Bounds on the charge gap of a nine-site piece of the triangular lattice in the Hubbard model

The sites, with one orbital each, lie on a triangular grid:

   1
 2   3   4   5
       6   7   8
         9

The 14 nearest-neighbour bonds are 1–2–3–4–5, 6–7–8, 1–3, 3–6, 4–6, 4–7, 5–7, 5–8, 6–9 and 7–9. The Hamiltonian is H = −t Σ hᵢⱼ + U Σ nᵢ↑nᵢ↓, where hᵢⱼ = Σσ (c†ᵢσ cⱼσ + h.c.) hops along a bond. Here t = 1 and U = 3, so energies are in units of t.

E(N) is the lowest energy of this finite lattice model with N electrons and any spin. We bound Δ = E(10) + E(8) − 2E(9).

Bounds are rounded outwards (lower ones down, upper ones up). Differences and percentages come from the printed numbers.

The one-electron levels are −3.5133, −2.0447, −1, −0.3022, 0.7887, 1, 1.3856, 1.6859 and 2, so nine free electrons leave an open shell, with one in the orbital at 0.7887. Site by site, the frontier orbital is (0.19, 0.19, −0.35, 0.22, 0.39, −0.33, 0.12, −0.64, 0.27) at 0.7887.

energy | N = 8 | N = 9 | N = 10 | second difference
free electrons | −13.7204 | −12.9317 | −12.1430 | 0.0000
least interaction energy | 0 | 0 | 3 | 3
best determinant found (upper bounds) | −8.334 | −6.469 | −4.216 | 0.388
Lanczos vector (upper bounds) | −9.422 | −7.437 | −4.970 | 0.482

The Lanczos vectors have spins 0, 1/2 and 1. To prove Δ > 0, lower bounds on E(8) and E(10) must add up to more than 2×(−7.437) = −14.874. For each N we minimize ⟨H⟩ over moments for which ⟨A†B⟩ is a positive semidefinite matrix and ⟨A†(Σnᵢ − N)⟩ = 0, averaging over the symmetry (1↔2), and verify the dual solution in interval arithmetic. For N = 9 every multiplet has a member with total Sᶻ = ½, so that is fixed too. Rung 0 draws A and B from 1, cᵢσ, nᵢ, nᵢ↑nᵢ↓, cᵢ↑cᵢ↓ and the spins Sᵢ, and each later rung adds a family, all together with adjoints, spin-rotated images and i ↔ j.

rung | added | most moments | seconds | E(8) ≥ | E(9) ≥ | E(10) ≥ | Δ ≥ | Δ ≤
0 | – | 398 | 0.2 | −13.672 | −12.696 | −9.008 | −7.806 | 11.000
1 | nᵢ↓cᵢ↑ on the 9 sites | 570 | 0.2 | −10.089 | −8.481 | −6.224 | −1.439 | 2.570
2 | Sᶻᵢcⱼ↑ + S⁻ᵢcⱼ↓ on the 14 bonds | 1734 | 2.2 | −9.647 | −7.770 | −5.406 | −0.179 | 1.148
3 | Sᶻᵢcₖ↑ + S⁻ᵢcₖ↓ on the 13 pairs i, k two bonds apart | 3603 | 16 | −9.551 | −7.654 | −5.259 | 0.064 | 0.916

Rung 3 is the first to prove Δ > 0. By the last, nine electrons are favoured over both 8 and 10 for every chemical potential between −7.437 + 9.551 = 2.114 and −5.259 + 7.437 = 2.178. The last brackets on the three energies are 0.129, 0.217 and 0.289 wide, which makes that on Δ 0.852 wide, or 177% of the trial states' |Δ|.

Rung 2 gives these bounds when it is told less about the sector.

rung 2 with | E(8) ≥ | E(9) ≥ | E(10) ≥ | Δ ≥ | Δ ≤
no condition on Sᶻ | −9.647 | −7.814 | −5.406 | −0.179 | 1.236
only ⟨Σnᵢ⟩ = N | −9.647 | −7.814 | −5.406 | −0.179 | 1.236

These are some of the last rung's uncertified moments, with the symmetry-averaged trial states' in brackets.

moment | N = 8 | N = 9 | N = 10
⟨n₁⟩ | 0.859 (0.860) | 0.976 (0.921) | 1.161 (1.251)
⟨n₃⟩ | 0.863 (0.859) | 0.994 (1.008) | 1.061 (1.034)
⟨n₄⟩ | 0.958 (0.966) | 1.032 (1.036) | 1.131 (1.111)
⟨n₅⟩ | 0.889 (0.884) | 1.008 (1.028) | 1.109 (1.082)
⟨n₆⟩ | 0.867 (0.862) | 0.968 (0.984) | 1.059 (1.050)
⟨n₇⟩ | 0.821 (0.822) | 0.908 (0.920) | 0.998 (0.936)
⟨n₈⟩ | 0.884 (0.877) | 1.079 (1.110) | 1.169 (1.166)
Σ⟨nᵢ↑nᵢ↓⟩ | 0.987 (1.063) | 1.296 (1.407) | 1.813 (1.970)

Around other electron numbers, rung 2 gives:

N | E(N) ≥ | E(N) ≤ | Δ ≥ | trial Δ | Δ ≤
5 | −10.702 | −10.608 | – | – | –
6 | −10.977 | −10.825 | 0.361 | 0.627 | 0.931
7 | −10.587 | −10.415 | 0.206 | 0.583 | 0.927
8 | −9.647 | −9.422 | 0.487 | 0.992 | 1.442
9 | −7.770 | −7.437 | −0.179 | 0.482 | 1.148
10 | −5.406 | −4.970 | −0.372 | 0.335 | 1.207
11 | −2.542 | −2.168 | −0.375 | 0.359 | 1.107
12 | 0.695 | 0.993 | −0.064 | 0.562 | 1.158
13 | 4.464 | 4.716 | – | – | –